Temple and Lehmann bounds for a string-breaking potential for bottomonium in the p wave

In the continuum in three dimensions, H = −0.2∇² + V(r), in GeV and GeV⁻¹, for two quarks of mass 5, with V(r) = −0.5/r + 2(1 − e^(−0.1r)). Bound the lowest level E with ℓ = 1, using N-term polynomials in r times r² e^(−1.25r) or in r² times r² e^(−0.3r²) as reduced radial functions. Errors are relative to the binding energy below V(∞) = 2.

Bounds are rounded outwards (lower ones down, upper ones up), and Temple's parameter ρ is rounded down. Errors and the gap come from the printed numbers.

Temple's bound, E ≥ ⟨H⟩ − σ²/(ρ − ⟨H⟩) with σ² = ⟨H²⟩ − ⟨H⟩², follows from (H − E)(H − ρ) ≥ 0. It needs a ρ above ⟨H⟩ and no higher than the rest of this sector's spectrum. Interval arithmetic shows V + 0.4/r² ≥ 0.8621 + 0.0142272/sinh²(0.3r) − 1.0134072 sech²(0.3r). That Pöschl–Teller potential, a constant plus 0.2[α²s(s − 1)/sinh²(αr) − α²b(b + 1) sech²(αr)] with α = 0.3, s = 1.52 and b = 7.02, adds 0.2[−α²(b − s − 2n)²] to that constant for n nodes. It therefore has its second level at 0.8621 + 0.2[−(0.3·3.5)²] ≈ 0.6416, so take ρ = 0.6416. For reference, node counting gives 0.34745412 < E < 0.34745413. The tables give the N-term Ritz upper bound, that state's variance and Temple bound, and Lehmann's lower bound. Brackets give errors from the middle of the node count's interval.

For u = r² e^(−1.25r), Hu/u = 0.5/r + 1.6875 − 2e^(−0.1r). ⟨1/r⟩ = 5/8 = 0.625 and ⟨e^(−0.1r)⟩ = 9765625/11881376 ≈ 0.821927, so ⟨H⟩ ≈ 0.356146. The square is 0.25/r² + 1.6875/r + 2.84765625 − 2e^(−0.1r)/r − 6.75e^(−0.1r) + 4e^(−0.2r), so ⟨H²⟩ ≈ 0.130208 + 1.054688 + 2.847656 − 1.068505 − 5.548008 + 2.722333 ≈ 0.138372 and σ² ≈ 0.011532. Temple subtracts 0.011532/0.28545 ≈ 0.04040.
With u normalized and ru added, the matrices of 1, H and H² are S ≈ [[1, 2], [2, 4.8]], H ≈ [[0.356146, 0.713742], [0.713742, 2.00479]] and G ≈ [[0.138372, 0.248113], [0.248113, 0.941412]]. From the unrounded entries, Ritz's equation is λ² − 1.07415λ + 0.255712 ≈ 0. Lehmann's bound, the best Temple bound in the span, is the root below ρ of det(G − ρH − λ(H − ρS)), here λ² − 2.50129λ + 0.741720 ≈ 0.
N | Ritz | its σ² | its Temple bound | Lehmann
1 | 0.3562 (0.53%) | 0.0115 | 0.315 (2.0%) | 0.315 (2.0%)
2 | 0.3562 (0.53%) | 0.0118 | 0.314 (2.0%) | 0.3437 (0.23%)
3 | 0.34855 (0.066%) | 0.000955 | 0.3452 (0.14%) | 0.34696 (0.030%)
4 | 0.347540 (0.0052%) | 0.000386 | 0.3462 (0.076%) | 0.34706 (0.024%)
6 | 0.347467 (0.00078%) | 0.0000262 | 0.347377 (0.0047%) | 0.347420 (0.0021%)
8 | 0.34745461 (0.000029%) | 3.65×10⁻⁶ | 0.347442 (0.00073%) | 0.3474501 (0.00024%)
At N = 8 (60 ms), the Ritz state's innermost 1% of probability carries 78% of σ², and its outermost 1% carries 4%. The node count's ρ = 0.659 would take Lehmann's bound to 0.3474513 (0.00017%).

For u = r² e^(−0.3r²), Hu/u = −0.5/r + 2.6 − 0.072r² − 2e^(−0.1r). ⟨1/r⟩ = 4√15/(15√π) ≈ 0.582692, ⟨r²⟩ = 25/6 ≈ 4.16667 and ⟨e^(−0.1r)⟩ ≈ 0.825080, so ⟨H⟩ ≈ 0.358494. The square is 0.25/r² − 2.6/r + 6.76 + 0.072r − 0.3744r² + 0.005184r⁴ + 2e^(−0.1r)/r − 10.4e^(−0.1r) + 0.288r²e^(−0.1r) + 4e^(−0.2r), so ⟨H²⟩ ≈ 0.100000 − 1.515000 + 6.760000 + 0.139846 − 1.560000 + 0.126000 + 0.983496 − 8.580832 + 0.952406 + 2.733542 ≈ 0.13946 and σ² ≈ 0.01094. Temple subtracts 0.01094/0.2831 ≈ 0.03864.
Adding r²u gives S ≈ [[1, 4.16667], [4.16667, 24.3056]], H ≈ [[0.358494, 1.49825], [1.49825, 11.2285]] and G ≈ [[0.139458, 0.57527], [0.57527, 6.11027]]. From the unrounded entries, Ritz's equation is λ² − 1.07373λ + 0.256406 ≈ 0. Lehmann's is λ² − 1.39604λ + 0.344930 ≈ 0.
N | Ritz | its σ² | its Temple bound | Lehmann
1 | 0.3585 (0.67%) | 0.0109 | 0.319 (1.7%) | 0.319 (1.7%)
2 | 0.3585 (0.67%) | 0.0110 | 0.319 (1.7%) | 0.320 (1.7%)
3 | 0.3503 (0.17%) | 0.00583 | 0.330 (1.1%) | 0.336 (0.69%)
4 | 0.3497 (0.14%) | 0.00526 | 0.331 (1.0%) | 0.336 (0.69%)
6 | 0.34833 (0.053%) | 0.00337 | 0.336 (0.69%) | 0.3408 (0.40%)
8 | 0.34791 (0.028%) | 0.00242 | 0.3396 (0.48%) | 0.3423 (0.31%)
At N = 8 (1.6 s), the Ritz state's innermost 1% of probability carries 72% of σ², and its outermost 1% carries 3%.

With ρ = 0.6416, the tables give at best 0.3474501 ≤ E ≤ 0.34745461, a gap of 0.00027%.